Squares of spin sums for a Heisenberg magnet on a graph of six sites and ten bonds

Site i has spin sᵢ and spin vector Sᵢ (ħ = 1). Enclose the lowest eigenvalue E₀ of
  (a) H = 3S₁·S₂ + 3S₁·S₃ + 2S₂·S₃ + 3S₂·S₄ + S₂·S₅ + S₂·S₆ + 3S₃·S₄ + S₃·S₅ + S₃·S₆ + 3S₅·S₆, with spin 5/2 on sites 1, 4, 5 and 6; 2 on sites 2 and 3
  (b) H = S₁·S₂ + S₁·S₃ + S₂·S₃ + S₂·S₄ + S₂·S₅ + S₂·S₆ + S₃·S₄ + S₃·S₅ + S₃·S₆ + S₅·S₆, with all spins 2

Bounds are rounded outwards (lower ones down, upper ones up). Percentages come from the rounded numbers as printed, and those for product states are rounded up.

(a) Each Sᵢ² is a number, so any diagonal may be added to the matrix of couplings. The diagonal (5, 6, 6, 5, 3, 3) makes it positive semidefinite:
  2H + 5S₁² + 6S₂² + 6S₃² + 5S₄² + 3S₅² + 3S₆² = (1/5)(5S₁ + 3S₂ + 3S₃)² + (1/5)(3S₂ + 3S₃ + 5S₄)² + (1/3)(S₂ + S₃ + 3S₅ + 3S₆)² + (1/465)(31S₂ − 29S₃)² + (8/31)S₃².
So E₀ ≥ −[5·(35/4) + 6·6 + 6·6 + 5·(35/4) + 3·(35/4) + 3·(35/4)]/2 = −106. Not every square can vanish:
  (5S₁ + 3S₂ + 3S₃)² ≥ 95/4. With A = S₁ and B = S₂ + S₃ it equals 15(A + B)² + 10A² − 6B², which is least when A + B, A and B have the spins 3/2, 5/2 and 4.
  (3S₂ + 3S₃ + 5S₄)² ≥ 95/4. With A = S₂ + S₃ and B = S₄ it equals 15(A + B)² − 6A² + 10B², which is least when the spins are 3/2, 4 and 5/2.
  (31S₂ − 29S₃)² ≥ 3620. With A = S₂ and B = S₃ it equals −899(A + B)² + 1860A² + 1740B², which is least when the spins are 4, 2 and 2.
  S₃² ≥ 6, as its spin is at least 2.
This adds [(1/5)·(95/4) + (1/5)·(95/4) + (1/465)·3620 + (8/31)·6]/2, and E₀ ≥ −1159/12 ≥ −96.5834.

For an upper bound, take coherent spins in a plane, with sites 1 to 6 at 0°, 180°, 180°, 0°, 60°, 270°. Each bond gives its coupling times sᵢsⱼ times a cosine. Leaving out any zeros, ⟨H⟩ = 15·(−1) + 15·(−1) + 8 + 15·(−1) + 5·(−1/2) + 15·(−1) + 5·(−1/2) + (75/4)·(−√3/2) = −57 − 75√3/8 ≤ −73.2379. For classical vectors of lengths sᵢ the same identity gives H ≥ −74, so no product state is more than 1.1% deeper.

To do better, take the state with
  S₁ + S₄ (spin 5) and S₂ + S₃ (spin 4) coupled to spin 1 up, with scalar product −24 and ⟨S₁ᶻ⟩ = ⟨S₄ᶻ⟩ = 3/2, ⟨S₂ᶻ⟩ = ⟨S₃ᶻ⟩ = −1
  the singlet S₅·S₆ = −35/4
In a group of sites at its largest spin p, Sᵢ acts as sᵢ/p times the group's spin, and an inner bond gives sᵢsⱼ. The moments follow from a rule: if spins p and q are coupled to total spin S with Sᶻ = S, the first has the mean z component [S(S+1) + p(p+1) − q(q+1)]/(2S + 2). A bond between separate factors of the state gives ⟨Sᵢᶻ⟩⟨Sⱼᶻ⟩. This gives ⟨H⟩ = 3·(−6) + 3·(−6) + 2·4 + 3·(−6) + 3·(−6) + 3·(−35/4) = −361/4 = −90.25.

Hence −96.5834 ≤ E₀ ≤ −90.25, a gap of 7.0% of the trial energy's depth below the spectrum's mean (at 0). Numerically (uncertified) E₀ ≈ −90.4406, so the lower bound has 97% of the slack.

(b) The diagonal (2, 3, 3, 2, 1, 1) makes the couplings positive semidefinite:
  2H + 2S₁² + 3S₂² + 3S₃² + 2S₄² + S₅² + S₆² = (1/2)(2S₁ + S₂ + S₃)² + (1/2)(S₂ + S₃ + 2S₄)² + (1/2)(2S₂ + S₅ + S₆)² + (1/2)(2S₃ + S₅ + S₆)².
So E₀ ≥ −[2·6 + 3·6 + 3·6 + 2·6 + 6 + 6]/2 = −36. Also
  (2S₁ + S₂ + S₃)² ≥ 4. With A = S₁ and B = S₂ + S₃ it equals 2(A + B)² + 2A² − B², which is least when the spins are 1, 2 and 3.
  (S₂ + S₃ + 2S₄)² ≥ 4. With A = S₂ + S₃ and B = S₄ it equals 2(A + B)² − A² + 2B², which is least when the spins are 1, 3 and 2.
  (2S₂ + S₅ + S₆)² ≥ 4. With A = S₂ and B = S₅ + S₆ it equals 2(A + B)² + 2A² − B², which is least when the spins are 1, 2 and 3.
  (2S₃ + S₅ + S₆)² ≥ 4. With A = S₃ and B = S₅ + S₆ it equals 2(A + B)² + 2A² − B², which is least when the spins are 1, 2 and 3.
This adds [(1/2)·4 + (1/2)·4 + (1/2)·4 + (1/2)·4]/2, and E₀ ≥ −32.

For an upper bound, take coherent spins in a plane, with sites 1 to 6 at 0°, 180°, 180°, 0°, 0°, 0°. Then ⟨H⟩ = 4·(−1) + 4·(−1) + 4 + 4·(−1) + 4·(−1) + 4·(−1) + 4·(−1) + 4·(−1) + 4·(−1) + 4 = −24. For classical vectors the same identity gives H ≥ −24, so this is a classical ground state.

To do better, take the state with
  S₁ + S₄ + S₅ + S₆ (spin 8) and S₂ + S₃ (spin 4) coupled to spin 4 up, with scalar product −36 and ⟨S₁ᶻ⟩ = ⟨S₄ᶻ⟩ = ⟨S₅ᶻ⟩ = ⟨S₆ᶻ⟩ = 9/5, ⟨S₂ᶻ⟩ = ⟨S₃ᶻ⟩ = −8/5
This gives ⟨H⟩ = −9/2 − 9/2 + 4 − 9/2 − 9/2 − 9/2 − 9/2 − 9/2 − 9/2 + 4 = −28.

Hence −32 ≤ E₀ ≤ −28, a gap of 14% of the trial energy's depth below the spectrum's mean (at 0). Numerically E₀ ≈ −28.0000, so the lower bound has all of the slack.